Γ₈⊗t₂ Jahn–Teller model with anharmonicity: lowest level of a sector

An electronic quartet is coupled to three degenerate vibrations aᵢ through Hermitian 4×4 matrices with ΓᵢΓₖ + ΓₖΓᵢ = 2δᵢₖ. Their number of quanta, N = Σaᵢ†aᵢ, has no cut-off, and in units of one quantum
H = N + 0.05N(N − 1) + 1.5ΣᵢΓᵢ(aᵢ + aᵢ†).
Enclose the lowest energy E among the states that H connects to a state with no quanta.

Bounds are rounded outwards (lower ones down, upper ones up). Gaps, misses and percentage errors come from the printed numbers.

With A = ΣΓᵢaᵢ, anticommutation gives AA† + A†A = 2N + 3. So repeated A† generates a chain from N = 0, along which A†A takes the values 0, 3, 2, 5, 4, …. In this chain d(n) = ⟨n|H|n⟩ and β(n) = ⟨n−1|H|n⟩², counting sites from 0.
d(2j) = 2j + 0.05(2j)(2j−1) = 0.2j² + 1.9j, β(2j) = 2.25(2j).
d(2j+1) = (2j+1) + 0.05(2j+1)(2j) = 0.2j² + 2.1j + 1, β(2j+1) = 2.25(2j+3).
Thus d = 0, 1, 2.1, 3.3, 4.6, 6, 7.5, 9.1, … and β = 0, 6.75, 4.5, 11.25, 9, 15.75, 13.5, 20.25, ….

For any weight q > 0, a link can lower the energy by at most qψ(n)² + (β/q)ψ(n−1)², by a completed square. So H ≥ diag R, with R(n) = d(n) − q(n) − β(n+1)/q(n+1) and q(0) = 0. The weights q(2j) = 1.2(2j) and q(2j+1) = 0.75(2j+3) give
R(2j) = 0.2j² + 1.9j − 1.2(2j) − 3 = 0.2j² − 0.5j − 3,
R(2j+1) = 0.2j² + 2.1j + 1 − 0.75(2j+3) − 1.875 = 0.2j² + 0.6j − 3.125.
So R = −3, −3.125, −3.3, −2.325, −3.2, … and E ≥ R(2) = −3.3.

Now keep sites 0 to 8 exact. For the tail, q(2j) = 0.9(2j) and q(2j+1) = 0.9(2j+3) give
R(2j) = 0.2j² + 1.9j − 0.9(2j) − 2.5 = 0.2j² + 0.1j − 2.5,
R(2j+1) = 0.2j² + 2.1j + 1 − 0.9(2j+3) − 2.5 = 0.2j² + 0.3j − 4.2.
Beyond site 8, R(n) ≥ R(9) = 0.2 ≥ x = −2.975, so there the pivots of H − x, eliminated inwards by p(n) = d(n) − x − β(n+1)/p(n+1), are at least q(n). From q(9) = 9.9, rounding down:
p(8): 13.775 − 24.75/9.9 → 11.275
p(7): 12.075 − 18/11.275 → 10.478
p(6): 10.475 − 20.25/10.478 → 8.542
p(5): 8.975 − 13.5/8.542 → 7.394
p(4): 7.575 − 15.75/7.394 → 5.444
p(3): 6.275 − 9/5.444 → 4.621
p(2): 5.075 − 11.25/4.621 → 2.64
p(1): 3.975 − 4.5/2.64 → 2.27
p(0): 2.975 − 6.75/2.27 → 0.001
All are positive, so E ≥ −2.975. The state ψ = (87, −100, 80, −58, 32, −17, 7, −3, 1) has Σψ² = 28705 and Σdψ² = 10000 + 13440 + 11101.2 + 4710.4 + 1734 + 367.5 + 81.9 + 10.8 = 41445.8, and the links subtract 2(8700√6.75 + 8000√4.5 + 4640√11.25 + 1856√9 + 544√15.75 + 119√13.5 + 21√20.25 + 3√18) ≥ 126816, so ⟨H⟩ ≤ (41445.8 − 126816)/28705 ≤ −2.974.

The coupling lowers the level by S = d(0) − E ≈ 2.97. Each row is a separate certificate, whose pivots keep more digits than the worked ones.
last site kept | lower (pivots) | upper (chain cut there) | gap/S | time
1 | −3.70 (tail) | −2.14 | 0.53 | 4 ms
2 | −3.70 (tail) | −2.57 | 0.38 | 3 ms
4 | −2.989 | −2.923 | 0.022 | 4 ms
7 | −2.97459 | −2.97375 | 2.8e-4 | 4 ms
9 | −2.974200 | −2.974186 | 4.7e-6 | 4 ms
12 | −2.9741930006 | −2.9741929936 | 2.4e-9 | 4 ms
(tail): set by the least R further out.

The bound −3.3 misses by 11% of S, of which 87% is ⟨R⟩ − R(2) and 13% the dropped squares. Uncertified, ⟨N⟩ ≈ 1.36.

Second-order perturbation theory about site 0 gives 0 − 6.75/1 ≈ −6.750, which is too low by 127% of S. Fourth order adds (6.75/1²)(6.75/1 − 4.5/2.1) ≈ 31.098, and the sum, 24.348, is too high by 920% of S.

With the couplings scaled by λ, new round weights, and the miss and S taken from each row's upper bound:
λ | bound from the least R | E | its miss/S
0.25 | −0.3750 | [−0.3457, −0.3456] | 8.5%
0.5 | −1.1250 | [−1.0574, −1.0573] | 6.4%
1.5 | −6.000 | [−5.478, −5.477] | 9.5%
2 | −8.950 | [−8.531, −8.530] | 4.9%
3 | −17.70 | [−16.00, −15.99] | 11%